18 strictly correlated electrons in a dome-shaped cloud

In continuous three-dimensional space, 18 electrons have a density ρ ∝ (1 − r²/4)² for r < 2. Pairs at distance d repel with w = 1/d. V is the least mean repulsion of any plan, a joint distribution of the 18 positions with density ρ.

Bounds on V and on integrals are rounded outwards (lower ones down, upper ones up), and percentages come from the printed numbers unless stated otherwise. The tangent's constant term is rounded down.

For a closed-form bound, project each position stereographically to a unit vector X in four dimensions, with r = 1 on the equator. Then 1/d = cc′/|X − X′| for c² = 2/(1 + r²). By its tangent in |X − X′|² near 1.45², 1/|X − X′| is at least 0.7064 + 0.328 X·X′. The pair sums are squares of Σc and ΣcX less self-terms, and a mean square is at least the squared mean. With ∫ρc ≥ 17.44, ∫ρc² ≤ 17.43 and |∫ρcX| ≥ 0.50, this gives V ≥ ½[0.7064(17.44² − 17.43) + 0.328(0.50² − 17.43)] ≥ 98.

Upper bounds. The mean number N(r) within r is 1, 2, … at r = 0.478, 0.611, 0.709, 0.790, 0.862, 0.929, 0.991, 1.05, 1.11, 1.17, 1.22, 1.28, 1.34, 1.41, 1.48, 1.56, 1.66. Cut ρ into 1800 thin shells of equal weight, deal them into 100 equally likely configurations, optimize each one's angles and rotate it at random. Placing electrons at N(r) = t, 1 + t, 2 + t, … for 0 < t < 1 gives V ≤ 107.394, the zigzag t, 2 − t, 2 + t, 4 − t, 4 + t, … gives 107.313, and annealing the deal gives 107.285 (11 s).

Lower bounds. Suppose w ≥ g = u(r) + u(r′) + Σ_{l≤L} K_l(r, r′) P_l(cos θ) at all radii and mutual angles θ, where each kernel K_l is positive semidefinite. Summed over all pairs and self-pairs, its term is a sum of squared multipole moments, which average at least those of ρ (zero for l > 0). So V ≥ 17∫ρu + ½∬ρρK₀ − ½Σ∫ρK_l(r, r). A semidefinite program finds g in 20 radial splines, and interval arithmetic checks it everywhere, lowering it slightly where needed. Gaps to the best plan are relative to its repulsion:
L | unknowns | V ≥ | gap | time | g at r = r′ = 1.1
0 | 210 | 74.512 | 31% | 5 s | 0.455
1 | 420 | 98.641 | 8.1% | 6 s | 0.641 + 0.281 cos θ
2 | 630 | 104.019 | 3.0% | 8 s | 0.701 + 0.376 cos θ + 0.130 P₂
3 | 840 | 106.500 | 0.73% | 7 s | 0.744 + 0.460 cos θ + 0.228 P₂ + 0.088 P₃
4 | 1050 | 107.071 | 0.20% | 13 s | 0.764 + 0.500 cos θ + 0.283 P₂ + 0.132 P₃ + 0.039 P₄
6 | 1470 | 107.182 | 0.096% | 19 s | 0.774 + 0.523 cos θ + 0.314 P₂ + 0.161 P₃ + 0.064 P₄ + 0.016 P₅
8 | 1890 | 107.183 | 0.095% | 26 s | 0.774 + 0.523 cos θ + 0.314 P₂ + 0.161 P₃ + 0.064 P₄ + 0.015 P₅
Terms of g under 0.0005 in size are left out.

So 107.183 ≤ V ≤ 107.285. What follows is uncertified. In the best plan, multipole fluctuations account for 8% of the unrounded gap (l = 2), 5% (l = 3), 7% (l = 4) and 7% (l = 5). The rest is any other l, w − g on the plan's pairs, and discretization.

The bound's derivative approximates the Kantorovich potential v = δV/δρ; a trap −v would balance the repulsion. The last three columns are averages over the best plan, for an electron at r and for the count within r:
r | N(r) | ρ | v − v(1.8) | r² × outward force | distance to nearest neighbour | count's variance
0.27 | 0.19 | 2.3 | 7.74 | 0.18 | 0.83 | 0.2
0.4 | 0.60 | 2.2 | 7.36 | 0.55 | 0.83 | 0.2
0.66 | 2.47 | 1.9 | 6.25 | 2.21 | 0.86 | 0.7
0.82 | 4.40 | 1.6 | 5.38 | 3.87 | 0.87 | 0.7
0.94 | 6.18 | 1.4 | 4.66 | 5.37 | 0.90 | 0.5
1.1 | 8.86 | 1.1 | 3.69 | 7.42 | 0.94 | 0.7
1.2 | 10.61 | 0.96 | 3.08 | 8.62 | 0.96 | 2.6
1.3 | 12.32 | 0.78 | 2.49 | 9.73 | 0.98 | 1.1
1.4 | 13.91 | 0.61 | 1.93 | 10.72 | 1.0 | 0.7
1.5 | 15.30 | 0.45 | 1.40 | 11.60 | 1.1 | 1.5
1.7 | 17.25 | 0.18 | 0.434 | 12.98 | 1.2 | 0.2
1.8 | 17.75 | 0.085 | 0 | 13.60 | 1.2 | 0.2

How closely the rounded series for g follow w at r = r′ = 1.1 (rounded and not yet lowered, they can slightly exceed it):
θ | w | L = 1 | L = 2 | L = 4 | L = 8
15° | 3.482 | 0.912 | 1.181 | 1.634 | 1.743
30° | 1.756 | 0.884 | 1.108 | 1.418 | 1.474
45° | 1.188 | 0.840 | 0.999 | 1.149 | 1.162
60° | 0.909 | 0.782 | 0.873 | 0.910 | 0.909
75° | 0.747 | 0.714 | 0.746 | 0.740 | 0.743
90° | 0.643 | 0.641 | 0.636 | 0.637 | 0.641
105° | 0.573 | 0.568 | 0.552 | 0.573 | 0.573
120° | 0.525 | 0.501 | 0.497 | 0.525 | 0.524
150° | 0.471 | 0.398 | 0.457 | 0.466 | 0.470
180° | 0.455 | 0.360 | 0.455 | 0.454 | 0.453

Each program's dual is a relaxed pair distribution. In any plan 18 + 2⟨Σ_{i<j} P_l(cos θ)⟩ is a mean square, but these distributions need to keep it nonnegative only for l ≤ L:
l | L = 1 | L = 2 | L = 4 | L = 8 | plan
1 | 0.3 | 0.03 | 0.05 | 0.04 | 0.04
2 | −131 | 1.3 | 0.2 | 0.2 | 0.3
3 | 44 | −128 | 4 | 4 | 4
4 | 124 | 125 | 1.9 | 3 | 3.0
5 | −12 | 10 | −39 | 0.9 | 1.0
6 | −63 | 96 | 103 | 37 | 41